A wire network of six cells at flux 1/10 per square

· · · · · · 1
· 2 3 3 4 5 5
6 6 3 3 · · ·
6 6 · · · · ·

Equal digits mark the unit squares of one cell, and thin wires follow the cells' outlines. With f = 1/10 flux quanta per square, bound the lowest eigenvalue λ of (−i d/ds − a)², where a is the vector potential along a wire and junctions are Kirchhoff. In a superconductor, λ sets the Little–Parks shift of Tc.

Bounds are rounded outwards (lower ones down, upper ones up). Percentages come from the printed bounds.

From the picture's lower left corner, the junctions are at A(2, 3), B(4, 3), C(5, 3), D(6, 3), E(7, 3), F(1, 2), G(2, 2), H(4, 2), I(5, 2), J(2, 1). A ring of length P whose flux is δ from an integer costs at least (2πδ/P)². Share out each wire's kinetic energy among rings:

cells enclosed | wires | P | flux | level | share | share×level ≥
1 | DE DE′ | 4 | 1/10 | π²/400 | 1/2 | 0.0123
6 | FG FJ GJ | 8 | 2/5 | π²/100 | 1/4 | 0.0246
1, 5 | CD CI DE′ EI | 8 | 3/10 | 9π²/1600 | 1/2 | 0.0277
2, 3 | AB AF BH FG GJ HJ | 10 | 1/2 | π²/100 | 1/4 | 0.0246
2, 6 | AF AG FJ GJ | 10 | 1/2 | π²/100 | 1/4 | 0.0246
3, 4 | AB AG BC CI GJ HI HJ | 10 | 1/2 | π²/100 | 1/4 | 0.0246
4, 5 | BC BH CD DE EI HI | 8 | 3/10 | 9π²/1600 | 1/2 | 0.0277

No wire's shares may exceed 1 in all, and each wire collects share×level from every ring through it. The phase θ is for later.

wire | cells beside it | ℓ | θ = 2πf∫x dy | share used | cost per probability
AB | 3 | 2 | 0 | 1/2 | 0.0246 + 0.0246 = 0.0492
AF | 2 | 2 | −π/5 | 1/2 | 0.0246 + 0.0246 = 0.0492
AG | 2, 3 | 1 | −2π/5 | 1/2 | 0.0246 + 0.0246 = 0.0492
BC | 4 | 1 | 0 | 3/4 | 0.0246 + 0.0277 = 0.0523
BH | 3, 4 | 1 | −4π/5 | 3/4 | 0.0246 + 0.0277 = 0.0523
CD | 5 | 1 | 0 | 1 | 0.0277 + 0.0277 = 0.0554
CI | 4, 5 | 1 | −π | 3/4 | 0.0277 + 0.0246 = 0.0523
DE | 1, 5 | 1 | 0 | 1 | 0.0123 + 0.0277 = 0.0400
DE′ | 1 | 3 | −π/5 | 1 | 0.0123 + 0.0277 = 0.0400
EI | 5 | 3 | −7π/5 | 1 | 0.0277 + 0.0277 = 0.0554
FG | 2, 6 | 1 | 0 | 1/2 | 0.0246 + 0.0246 = 0.0492
FJ | 6 | 6 | 2π/5 | 1/2 | 0.0246 + 0.0246 = 0.0492
GJ | 3, 6 | 1 | −2π/5 | 1 | 0.0246 + 0.0246 + 0.0246 + 0.0246 = 0.0984
HI | 4 | 1 | 0 | 3/4 | 0.0246 + 0.0277 = 0.0523
HJ | 3 | 3 | −4π/5 | 1/2 | 0.0246 + 0.0246 = 0.0492

The cheapest wire bounds the whole, so λ ≥ 0.0400, set by DE and DE′. From above, London's trial state has constant modulus. If its phase winds (0, 0, 1, 0, 0, 0) times around the cells, its loop currents 2πj obey Kirchhoff's equations, with lengths as resistances and winding − flux as the source:

4j₁ − j₅ = −1/10
4j₂ − j₃ − j₆ = −1/10
−j₂ + 8j₃ − j₄ − j₆ = 1 − 2/5
−j₃ + 4j₄ − j₅ = −1/10
−j₁ − j₄ + 6j₅ = −1/5
−j₂ − j₃ + 8j₆ = −2/5

Thus j ≈ (−0.035631, −0.019981, 0.064510, −0.019503, −0.042522, −0.044434), and Σj×(right side) ≈ 0.07250. Times 4π², over the total length 28, this gives λ ≤ 0.1023. The windings (0, 0, 0, 0, 0, 1) give the next-lowest value, 0.1131.

Solving on each wire gives an exact count. The levels below k² number Σ⌊kℓ/π⌋ plus the negative pivots of the Hermitian matrix with diagonal Σ cot kℓ and off-diagonals −Σexp(iθ)/sin kℓ.

Here every kℓ is below π, so only the pivots count.

k | pivots, A to J | count
0.2775 | 6.74, 8.10, 8.89, 6.43, 1.73, 4.45, 3.62, 5.51, 0.047, 0.140 | 0
0.2776 | 6.73, 8.10, 8.88, 6.43, 1.73, 4.45, 3.62, 5.51, 0.043, −0.0042 | 1

The count gives 0.077006 ≤ λ ≤ 0.077062. The rings reach 52% of that upper bound, and London's exceeds it by 33%.

The three methods at this and other fields:

flux f | rings' bound, best shares | λ | London's bound | windings
1/12 | 0.0281 | 0.0625 to 0.0626 | 0.0791 | (0, 0, 0, 0, 0, 0)
1/10 | 0.0405 | 0.077006 to 0.077062 | 0.103 | (0, 0, 1, 0, 0, 0)
1/6 | 0.0515 | 0.0872 to 0.0873 | 0.105 | (0, 0, 1, 0, 0, 1)
1/4 | 0.0252 | 0.0613 to 0.0614 | 0.106 | (0, 0, 1, 0, 1, 1)
1/3 | 0.0446 | 0.138 to 0.139 | 0.194 | (0, 0, 2, 0, 1, 1)
5/12 | 0.0406 | 0.125 to 0.126 | 0.199 | (0, 0, 2, 0, 1, 2)
1/2 | 0.0686 | 0.101 to 0.102 | 0.268 | (0, 0, 2, 1, 1, 2)